The curvature of the energy in N for the Bose–Hubbard model on a cube

The bonds ⟨ij⟩ are 1–2, 1–4, 1–5, 2–3, 2–6, 3–4, 3–7, 4–8, 5–6, 5–8, 6–7, 7–8. N bosons have H = −Σ t(bᵢ†bⱼ + bⱼ†bᵢ) + Σ U nᵢ(nᵢ − 1)/2. With E(N) the lowest eigenvalue, is G = E(N + 1) + E(N − 1) − 2E(N) positive?
  N = 2; t = 2; U = 1

Bounds are rounded outwards (lower ones down, upper ones up). Percentages come from the rounded numbers as printed.

Take N = 1. Use the symmetric wavefunction ψ of the N positions, labelled by the sites' occupations. A hop from a site with n bosons then carries a factor n. No off-diagonal element is positive, so by Perron–Frobenius some ground state is nonnegative and has every symmetry. Up to the site permutations (1 2 3 7 8 5)(4 6), (1 3)(5 7) and (1 6)(4 7), the amplitudes (with their weights) are ψ₁ on 10000000 (8). The weight w counts the configurations that share an amplitude, times N!/Π nᵢ!. H is symmetric for the squared norm Σ wψ², and ⟨H⟩ = Σ wψ(Hψ)/Σ wψ². On the amplitudes, H acts as
  (Hψ)₁ = −6ψ₁
So E(1) = −6.

Take N = 2. The amplitudes (with their weights) are ψ₁ on 20000000 (8), ψ₂ on 11000000 (24), ψ₃ on 10100000 (24), ψ₄ on 10000010 (8). Now
  (Hψ)₁ = ψ₁ − 12ψ₂
  (Hψ)₂ = −4ψ₁ − 8ψ₃
  (Hψ)₃ = −8ψ₂ − 4ψ₄
  (Hψ)₄ = −12ψ₃
For any positive ψ, the lowest level is a weighted average of the entry-by-entry ratios Hψ/ψ, as the overlap of ψ with that nonnegative ground state shows. So the least ratio is a lower bound (Barta), while ⟨H⟩ is an upper bound. ψ = (1, 1, 1, 1) gives Hψ = (−11, −12, −12, −12), with ratios −11, −12, −12, −12. The least gives E(2) ≥ −12, and ⟨H⟩ = (−88 − 288 − 288 − 96)/(8 + 24 + 24 + 8) = −95/8 = −11.875.

Take N = 3. The amplitudes (with their weights) are ψ₁ on 30000000 (8), ψ₂ on 21000000 (72), ψ₃ on 20100000 (72), ψ₄ on 20000010 (24), ψ₅ on 11100000 (144), ψ₆ on 11000010 (144), ψ₇ on 10100100 (48). Now
  (Hψ)₁ = 3ψ₁ − 18ψ₂
  (Hψ)₂ = −2ψ₁ − 3ψ₂ − 4ψ₃ − 8ψ₅
  (Hψ)₃ = −4ψ₂ + ψ₃ − 2ψ₄ − 8ψ₅ − 4ψ₆
  (Hψ)₄ = −6ψ₃ + ψ₄ − 12ψ₆
  (Hψ)₅ = −4ψ₂ − 4ψ₃ − 4ψ₅ − 4ψ₆ − 2ψ₇
  (Hψ)₆ = −2ψ₃ − 2ψ₄ − 4ψ₅ − 6ψ₆ − 4ψ₇
  (Hψ)₇ = −6ψ₅ − 12ψ₆
ψ = (30, 34, 35, 36, 37, 38, 39) gives Hψ = (−522, −598, −621, −630, −654, −674, −678), with ratios of about −17.4, −17.59, −17.74, −17.5, −17.68, −17.74, −17.38. The least gives E(3) ≥ −621/35 ≥ −17.7429, and ⟨H⟩ = (−125280 − 1463904 − 1564920 − 544320 − 3484512 − 3688128 − 1269216)/(7200 + 83232 + 88200 + 31104 + 197136 + 207936 + 73008) ≤ −17.6504.

Hence G ≥ −17.7429 − 6 − 2·(−11.875) = 0.0071 and G ≤ −17.6504 − 6 − 2·(−12) = 0.3496, a range of 293% of the uncertified numerical value 0.117. So G > 0, and at any chemical potential μ strictly between −5.875 and −5.8679, E − μN is lower at N = 2 than at 1 or 3.